A particle in a convex heptagon

The vertices are A(0, 0), B(3, 0), C(7, 2), D(7, 3), E(4, 6), F(1, 5) and G(0, 1). Bound the lowest eigenvalue λ of the continuum −∇² with hard walls.

Bounds are rounded outwards (lower ones down, upper ones up), and mean energies are rounded up. Gaps and errors come from the printed bounds.

Each side has a linear function d that vanishes on it, and a point's distance from it is d/|∇d|.

side | function | length | value at (3, 3) | length/distance
AB | d₁ = y | 3 | 3 | 1
BC | d₂ = 2y + 3 − x | 2√5 | 6 | 5/3
CD | d₃ = 7 − x | 1 | 4 | 1/4
DE | d₄ = 10 − x − y | 3√2 | 4 | 3/2
EF | d₅ = x + 14 − 3y | √10 | 8 | 5/4
FG | d₆ = 4x + 1 − y | √17 | 10 | 17/10
GA | d₇ = x | 1 | 3 | 1/3

The area is S = 29, the perimeter P = 21.000, and the last column adds up to Q = 7.7000. As 11d₂ + 7d₅ + d₆ = 132, the inradius is R ≤ 132/(11√5 + 7√10 + √17) ≤ 2.596. With j = 2.4048255… the first zero of J₀, the classical inequalities for convex regions give:

name | inequality | bound
Hersch | λ ≥ (π/2R)² | 0.3661
Makai | λ ≥ (πP/4S)² | 0.3234
Faber–Krahn | λ ≥ πj²/S | 0.6264
Pólya–Szegő | λ ≤ j²Q/2S | 0.7678
Pólya | λ ≤ (πP/2S)² | 1.294

Next, |∇ψ|² = (1/11)(∂xψ − 3∂yψ)² + (1/2)(∂xψ)² + (1/22)(3∂xψ + 2∂yψ)². The longest chords in these directions are (17/10)×(1, −3) (between B and (13/10, 51/10)), (27/4)×(1, 0) (between C and (1/4, 2)) and 2×(3, 2) (between A and (6, 4)). On a chord t×v, the squared derivative along v costs at least π²/t², so λ ≥ π²(100/3179 + 8/729 + 1/88) ≥ 0.5309.

Barta's bound is the infimum of −∇²φ/φ for a positive φ. With φ = d₁^0.3 d₂^0.7 d₃^0.6 d₄^0.5 d₅^0.7 d₆^0.5 d₇^0.5 that ratio is

0.21/d₁² + 1.05/d₂² + 0.24/d₃² + 0.5/d₄² + 2.1/d₅² + 4.25/d₆² + 0.25/d₇² − 0.84/(d₁d₂) + 0.3/(d₁d₄) + 1.26/(d₁d₅) + 0.3/(d₁d₆) − 0.84/(d₂d₃) + 0.7/(d₂d₄) + 6.86/(d₂d₅) + 4.2/(d₂d₆) + 0.7/(d₂d₇) − 0.6/(d₃d₄) + 0.84/(d₃d₅) + 2.4/(d₃d₆) + 0.6/(d₃d₇) − 1.4/(d₄d₅) + 1.5/(d₄d₆) + 0.5/(d₄d₇) − 4.9/(d₅d₆) − 0.7/(d₅d₇) − 2/(d₆d₇).

Exact Bernstein coefficients on 20 triangles show it to be at least 0.462. At (3.2, 3.2), where d = (3.2, 6.2, 3.8, 3.6, 7.6, 10.6, 3.2), it is 0.4636. This bound is below Faber–Krahn's.

Crouzeix–Raviart elements prove λ₂ ≥ 1.53, so Temple's bound is mean − variance/(1.53 − mean). The trial states are d₁d₂d₃d₄d₅d₆d₇ times a polynomial. The mean energy and variance below belong to the polynomial that is best for Temple, and Rayleigh's upper bound has its own.

degree | terms | mean | variance | Temple | Rayleigh | gap/Rayleigh | time
0 | 1 | 0.72824 | 0.2307 | 0.4404 | 0.72824 | 40% | 6 ms
1 | 3 | 0.8175 | 0.2242 | 0.5028 | 0.7234 | 30% | 7 ms
2 | 6 | 0.8181 | 0.1863 | 0.5564 | 0.7017 | 21% | 10 ms
4 | 15 | 0.8020 | 0.14475 | 0.6031 | 0.6933 | 13% | 20 ms
6 | 28 | 0.7939 | 0.11903 | 0.6321 | 0.6910 | 8.5% | 30 ms
8 | 45 | 0.7908 | 0.1059 | 0.6475 | 0.69018 | 6.2% | 40 ms

Lehmann–Goerisch with 831 quintic finite-element functions gives 0.6895109 ≤ λ ≤ 0.6895115. Measured from the latter, Temple's error at degree 8 is about 63 times Rayleigh's. At G, with 166.0°, ψ grows as r^1.08, but these polynomials as r².